Quantum energy of a crystal with the half-Heusler structure at T = 1/10

An infinite crystal has lattice vectors (0, 2, 2), (2, 0, 2) and (2, 2, 0), with A of mass 1 at (0, 0, 0), B of mass 3 at (1, 1, 1) and C of mass 8 at (2, 2, 2). Each pair along a unit vector n has energy ½κ(n·(u − u′))² in its displacements, with κ = 4 at distance √3 and κ = 1 at distance 2. With ħ and Boltzmann's constant 1, bound W, the excess of the quantum over the classical mean energy per mode.

Bounds are rounded outwards (lower ones down, upper ones up), and the gaps between them come from the printed numbers.

W is the mean of g = T(y coth y − 1), y = 5√x, over the eigenvalues x = ω² of D, the matrix of force constants with each row divided by the mass of its site. As a sum of 2Tx/(x + ν²) over Matsubara frequencies ν, g(x) has derivatives of alternating sign. Since (a − b)² ≤ 2a² + 2b² for each spring, x is at most twice the highest ω² of one atom with the rest clamped, so x ≤ 44/3.

Site A has four springs of 4 to mass 3 and six springs of 1 to mass 8, so its own block of D has eigenvalues 22/3, 22/3, 22/3 and it adds to tr D² 3×(22/3)² + 4×16/3 + 6×1/8 = 2201/12.
Site B has four springs of 4 to mass 8 and four springs of 4 to mass 1, so its own block of D has eigenvalues 32/9, 32/9, 32/9 and it adds to tr D² 3×(32/9)² + 4×2/3 + 4×16/3 = 1672/27.
Site C has four springs of 4 to mass 3 and six springs of 1 to mass 1, so its own block of D has eigenvalues 11/12, 11/12, 11/12 and it adds to tr D² 3×(11/12)² + 4×2/3 + 6×1/8 = 95/16.

For k = 0, 1, …, the moments mₖ = ⟨xᵏ⟩ begin 1, 425/108, 108553/3888, then about 230.759, 1998.31, 17602.4. The means of (44/3 − x)xᵏ begin 1159/108, 115847/3888, then about 178.734, 1386.16, 11706.2. These means, and the rules and series below, use the unrounded moments.

A Gauss, Radau or Lobatto rule replaces the spectrum by a few weighted nodes with the same moments up to order K, fixing none, one or both ends of x's range as nodes. The others are the roots of a polynomial that is orthogonal under the weight which vanishes at those ends. The rule integrates a Hermite interpolant of g, whose remainder has one sign, so rules with a node at 0 give lower bounds and the others upper bounds.
K = 1: Lobatto gives 0.7317 g(0) + (425/1584) g(44/3), so W ≥ 0.486.
   Gauss gives g(425/108), so W ≤ 0.892.
K = 2: Radau gives 0.4454 g(0) + 0.5546 g(7.095), so W ≥ 0.683.
   Radau gives 0.90255 g(2.777) + 0.097448 g(44/3) ≈ 0.662 + 0.177, so W ≤ 0.839.
K = 3: Lobatto gives 0.39302 g(0) + 0.57304 g(5.999) + 0.033937 g(44/3) ≈ 0 + 0.644 + 0.062, so W ≥ 0.706.
   Gauss, from the roots of 5221224x² − 50761654x + 53979881, gives 0.6270 g(1.215) + 0.3730 g(8.507) ≈ 0.283 + 0.507, so W ≤ 0.790.
K = 4: Radau, from the roots of x² − 11.0532x + 19.7821, gives 0.2126 g(0) + 0.4572 g(2.246) + 0.33022 g(8.8070) ≈ 0 + 0.2969 + 0.4570, so W ≥ 0.753.
   Radau, from the roots of x² − 9.269x + 9.081, gives 0.60482 g(1.113) + 0.38923 g(8.156) + 0.0059469 g(44/3) ≈ 0.259 + 0.517 + 0.011, so W ≤ 0.787.

Gaps are relative to the last row's midpoint, W ≈ 0.772, and some odd K are skipped.
K | W ≥ | W ≤ | gap/W
5 | 0.756 | 0.777 | 2.7%
6 | 0.763 | 0.776 | 1.7%
7 | 0.7647 | 0.7731 | 1.1%
8 | 0.7697 | 0.7730 | 0.43%
10 | 0.77125 | 0.77223 | 0.13%
12 | 0.77155 | 0.77203 | 0.062%
These rules and 12 exact moments took 1 s. The Wigner–Kirkwood series begins with about 3.27932 − 38.7778 + 763.092 − 16520.4 ≈ −15793, with growing terms. At K = 8, knowing only x ≤ 88/3 gives W ≤ 0.7731, and having no ceiling W ≤ 0.7731, which multiply the gap by 1.0 and 1.0.

The derivatives of √x alternate too, so the K = 12 rules put the zero-point energy per mode at 0.8685 ≤ ⟨ω⟩/2 ≤ 0.8716.